Certifying the spin gap of a nine-site piece of the triangular lattice in the Hubbard model

The sites, with one orbital each, lie on a triangular grid:

 1   2   3   4   5   6
   7           8   9

The 12 nearest-neighbour bonds are 1–2–3–4–5–6, 8–9, 1–7, 2–7, 4–8, 5–8, 5–9 and 6–9. The Hamiltonian is H = −t Σ hᵢⱼ + U Σ nᵢ↑nᵢ↓, where hᵢⱼ = Σσ (c†ᵢσ cⱼσ + h.c.) hops along a bond. Here t = 1 and U = 2, so energies are in units of t.

For six electrons in this finite lattice model, E(S) is the lowest energy with total spin S. Which spin lies lowest, and by how much?

Bounds are rounded outwards (lower ones down, upper ones up). Gaps and percentages come from the rounded numbers.

The one-electron levels are −2.991, −2.190, −1.036, −0.134, 0.562, 1, 1.298, 1.557 and 1.934, so six free electrons close a shell below a gap of 0.902. Site by site, the frontier orbitals are (0.26, 0.01, −0.52, −0.54, 0.07, 0.40, 0.26, −0.12, 0.34) at −1.036 and (0.24, −0.21, −0.51, 0.14, 0.03, −0.54, 0.24, 0.50, −0.10) at −0.134.

S | multiplets | free electrons | E(S) ≤ (numerical eigenvector)
0 | 2,520 | −12.43 | −10.762
1 | 3,402 | −11.53 | −10.165
2 | 1,050 | −8.78 | −7.822
3 | 84 | −4.79 | −4.789

The trial states suggest Δ = E(1) − E(0) ≈ 0.597, but a positive lower bound on Δ needs a lower bound on E(1) above −10.762. We minimize ⟨H⟩ over moments for which ⟨A†B⟩ is a positive semidefinite matrix, and verify the dual solution in interval arithmetic. The sector enters as ⟨A†Z⟩ = 0 for Z = Σnᵢ − 6 and the total Sᶻ − S and S⁺, which annihilate a multiplet's top state. Moments are averaged over the symmetry (1↔7). Rung 0 draws A and B from 1, cᵢσ, nᵢ, nᵢ↑nᵢ↓, cᵢ↑cᵢ↓ and the spins Sᵢ, and each later rung adds a family, all together with adjoints, spin-rotated images and i ↔ j.

rung | added | moments | seconds | E(0) ≥ | E(1) ≥ | Δ ≥ | Δ ≤
0 | – | 218 and 398 | 0.2 | −12.435 | −11.533 | −0.771 | 2.270
1 | nᵢ↓cᵢ↑ on the 9 sites | 304 and 570 | 0.3 | −10.996 | −10.351 | 0.411 | 0.831
2 | Sᶻᵢcⱼ↑ + S⁻ᵢcⱼ↓ on the 12 bonds | 727 and 1474 | 2.9 | −10.837 | −10.220 | 0.542 | 0.672
3 | Sᶻᵢcₖ↑ + S⁻ᵢcₖ↓ on the 8 pairs i, k two bonds apart | 1167 and 2487 | 7.4 | −10.797 | −10.201 | 0.561 | 0.632
4 | c†ᵢσ cⱼσ′ and cᵢσ cⱼσ′ on the 12 bonds | 1557 and 3524 | 18 | −10.790 | −10.188 | 0.574 | 0.625

Rung 1 is the first to prove Δ > 0, and the last bracket is 8.5% as wide as the expected gap. For the other spins, rung 0 without the condition on S⁺ gives E(S) ≥ −8.781 for all S ≥ 2. So the ground state is a singlet, and these bounds put every other spin at least 0.574 higher. The differences of each rung's two lower bounds, 0.645, 0.617, 0.596 and 0.602 from rung 1 on, are only estimates. At rung 2, a rotation-invariant mixture with only ⟨S²⟩ ≥ 2 has 727 moments and gives E(1) ≥ −10.837, a loss of 0.617. Keeping Sᶻ = 1 but dropping the condition on S⁺ gives −10.221, a loss of 0.001.

Some uncertified moments at rung 4, beside the symmetry-averaged trial states', are:

moment | S = 0, optimum | S = 0, trial | S = 1, optimum | S = 1, trial
⟨Sᶻ₁⟩ | 0.000 | 0.000 | 0.051 | 0.049
⟨Sᶻ₂⟩ | 0.000 | 0.000 | 0.003 | 0.001
⟨Sᶻ₃⟩ | 0.000 | 0.000 | 0.300 | 0.308
⟨Sᶻ₄⟩ | 0.000 | 0.000 | 0.167 | 0.167
⟨Sᶻ₅⟩ | 0.000 | 0.000 | −0.016 | −0.018
⟨Sᶻ₆⟩ | 0.000 | 0.000 | 0.256 | 0.257
⟨Sᶻ₈⟩ | 0.000 | 0.000 | 0.136 | 0.137
⟨Sᶻ₉⟩ | 0.000 | 0.000 | 0.053 | 0.051
⟨h₁₂⟩ | 1.192 | 1.197 | 1.141 | 1.151
⟨h₁₇⟩ | 1.277 | 1.281 | 1.271 | 1.280
⟨h₂₃⟩ | 0.731 | 0.719 | 0.833 | 0.821
⟨h₃₄⟩ | 1.287 | 1.298 | 0.711 | 0.693
⟨h₄₅⟩ | 0.634 | 0.632 | 0.738 | 0.737
⟨h₄₈⟩ | 1.009 | 1.011 | 0.930 | 0.935
⟨h₅₆⟩ | 0.850 | 0.852 | 0.750 | 0.748
⟨h₅₈⟩ | 0.995 | 0.996 | 1.010 | 1.016
electrons per orbital at −1.036 | 1.897 | 1.914 | 1.009 | 1.002
electrons per orbital at −0.134 | 0.073 | 0.054 | 0.984 | 0.991
electrons per orbital at 0.562 | 0.029 | 0.026 | 0.022 | 0.014
electrons per orbital at 1.000 | 0.022 | 0.021 | 0.021 | 0.021

For other values of U the first rungs give these lower bounds on Δ.

U | E(0) ≤ | E(1) ≤ | difference | rung 1 | rung 2 | rung 3
−8 | −27.698 | −22.744 | 4.954 | 3.390 | 3.926 | 4.098
−2 | −14.959 | −13.534 | 1.425 | 1.119 | 1.260 | 1.293
1 | −11.506 | −10.777 | 0.729 | 0.669 | 0.710 | 0.716
4 | −9.696 | −9.272 | 0.424 | −0.039 | 0.288 | 0.332
8 | −8.530 | −8.271 | 0.259 | −0.586 | 0.008 | 0.079
16 | −7.594 | −7.449 | 0.145 | −1.038 | −0.214 | −0.122